Bounds on the magnetization of the extended Hubbard model on the honeycomb lattice at n = 1

Spin-½ electrons move on an infinite two-dimensional lattice with sites A and B in each cell. Each cell's bonds, with the far end's cell offset in brackets, are A–B, B–A(1,0), B–A(0,1). Each site has three bonds.

  H = Σ_bonds [−t T_ij + V q_i q_j] + Σ_sites (U/2) q_i²,

with T_ij = Σ_σ (c†_iσ c_jσ + h.c.) and q_i = n_i − 1. Here t = 1, V = 1 and U = 16. There is n = 1 electron per site. Let m be twice the total Sᶻ per site, and e(m) the lowest energy per site at that m. How large can m be in a ground state, with and without a field term −b m?

Bounds are rounded outwards (lower ones down, upper ones up), and the lines' intercepts down; a tiny safety margin can shift even round values. Percentages come from the printed numbers, and the percentage of saturation is rounded up.

Lower bounds come from Anderson's argument. In a symmetry-averaged state equivalent terms have equal means, so one cell of H − 2bSᶻ has the same mean as any cluster operator h with the same total coefficient for each type of term. That mean is at least the lowest level of h over all particle numbers. All sites are equivalent. The coefficients are optimized on the sites A00 B00 A01 A10, and then on A01 B01 A02 A10 B10 A11 B11 A20, there with T_ij and S_i·S_j allowed on further pairs (S_i the spin at i), in 31 s a point. Sites are named by position, so B10 is site B of cell (1,0). Upper bounds are from strips in matrix-product states of bond dimension up to 64. The gap between the two is given relative to the energy 0.215 that the lowest trial state gains over uncorrelated sites, filled at random so as to minimize just the on-site terms. These have energy 0.

At m = 1/4, with sites numbered from 1 as listed, the coefficients on four sites, at b = 0.16, round to
  h = −3(T_12 + T_23 + T_24)/3 + 2.18(q_1² + q_3² + q_4²)/3 + 13.82 q_2² + 3(q_1 q_2 + q_2 q_3 + q_2 q_4)/3 − 0.22(Sᶻ_1 + Sᶻ_3 + Sᶻ_4)/3 − 0.42 Sᶻ_2.
With 0, 1, 2, … electrons the lowest levels are about 19.00, 1.78, 0.55, −0.10, −0.692, −0.10, 0.55, 1.78, 19.00. The proved minimum gives e ≥ [−0.6924 + 0.16 × 0.5]/2 ≥ −0.307. A separate certificate, not shown, has less rounded coefficients, and its own minimum over all particle numbers gives −0.306.

At m = 3/4, the coefficients on four sites, at b = 0.5, round to
  h = −3(T_12 + T_23 + T_24)/3 + 2.5(q_1² + q_3² + q_4²)/3 + 13.5 q_2² + 3(q_1 q_2 + q_2 q_3 + q_2 q_4)/3 − (Sᶻ_1 + Sᶻ_3 + Sᶻ_4)/3 − Sᶻ_2.
The levels are about 19.00, 1.80, 0.67, −0.23, −1.000, −0.23, 0.67, 1.80, 19.00. The proved minimum gives e ≥ [−1.0001 + 0.5 × 1.5]/2 ≥ −0.126.

The table's other lower bounds, including all those on 8 sites, come from separate certificates that are not shown. Unless stated otherwise, what follows uses the better lower bound in each row. Full polarization is m = 1. Each certificate holds at every m, as a line of slope b below e(m).
m | lower bound, 4 sites | lower bound, 8 sites | upper bound | gap | the better bound's line
0 | −0.326 | −0.261 | −0.215 | 21% | −0.261
1/4 | −0.306 | −0.244 | −0.199 | 21% | −0.28 + 0.143m
1/3 | −0.291 | −0.230 | −0.185 | 21% | −0.295 + 0.193m
1/2 | −0.251 | −0.188 | −0.155 | 15% | −0.342 + 0.308m
2/3 | −0.167 | −0.133 | −0.112 | 9.8% | −0.367 + 0.35m
3/4 | −0.126 | −0.103 | −0.087 | 7.4% | −0.412 + 0.411m
The fully polarized state is a single product state, with e(1) = 0 exactly.

Without a field, no line may lie above a trial energy at the ground state's m. Here the state with m = 0 reaches −0.215, so m ≤ (−0.215 + 0.342)/0.308 ≤ 0.42. That is 42% of saturation at most. By convexity and spin reversal e(0) is the minimum, so full polarization costs at least 0.000 + 0.215 = 0.215 and at most 0.000 + 0.261 = 0.261 per site. To beat the state with m = 3/4, saturation needs b ≥ (0.000 + 0.087)/0.25 ≥ 0.348.

In a field, m minimizes e − bm. A line a + sm and a trial value Φ of e − bm then require a + (s − b)m ≤ Φ.
  At b = 0.08 the state with m = 1/4 reaches −0.219, so m ≤ (−0.219 + 0.342)/(0.308 − 0.08) ≤ 0.54.
  At b = 0.16 the state with m = 1/4 reaches −0.239, so m ≤ (−0.239 + 0.367)/(0.35 − 0.16) ≤ 0.68.
  At b = 0.24 the state with m = 1/2 reaches −0.275, so m ≥ (−0.275 + 0.261)/(0 − 0.24) ≥ 0.05 and m ≤ (−0.275 + 0.412)/(0.411 − 0.24) ≤ 0.81.
  At b = 0.32 the state with m = 3/4 reaches −0.327, so m ≥ (−0.327 + 0.280)/(0.143 − 0.32) ≥ 0.26 and m ≤ (−0.327 + 0.412)/(0.411 − 0.32) ≤ 0.94.

Convexity also brackets the field that holds a given m between chords (lower limits under 0.01 are left out):
  m = 1/4: b ≤ (−0.087 + 0.244)/0.5 ≤ 0.32
  m = 1/3: b ≤ (−0.087 + 0.230)/(5/12) ≤ 0.35
  m = 1/2: b ≥ (−0.188 + 0.215)/0.5 ≥ 0.05 and b ≤ (0.000 + 0.188)/0.5 ≤ 0.38
  m = 2/3: b ≥ (−0.133 + 0.199)/(5/12) ≥ 0.15 and b ≤ (0.000 + 0.133)/(1/3) ≤ 0.40
  m = 3/4: b ≥ (−0.103 + 0.155)/0.25 ≥ 0.20 and b ≤ (0.000 + 0.103)/0.25 ≤ 0.42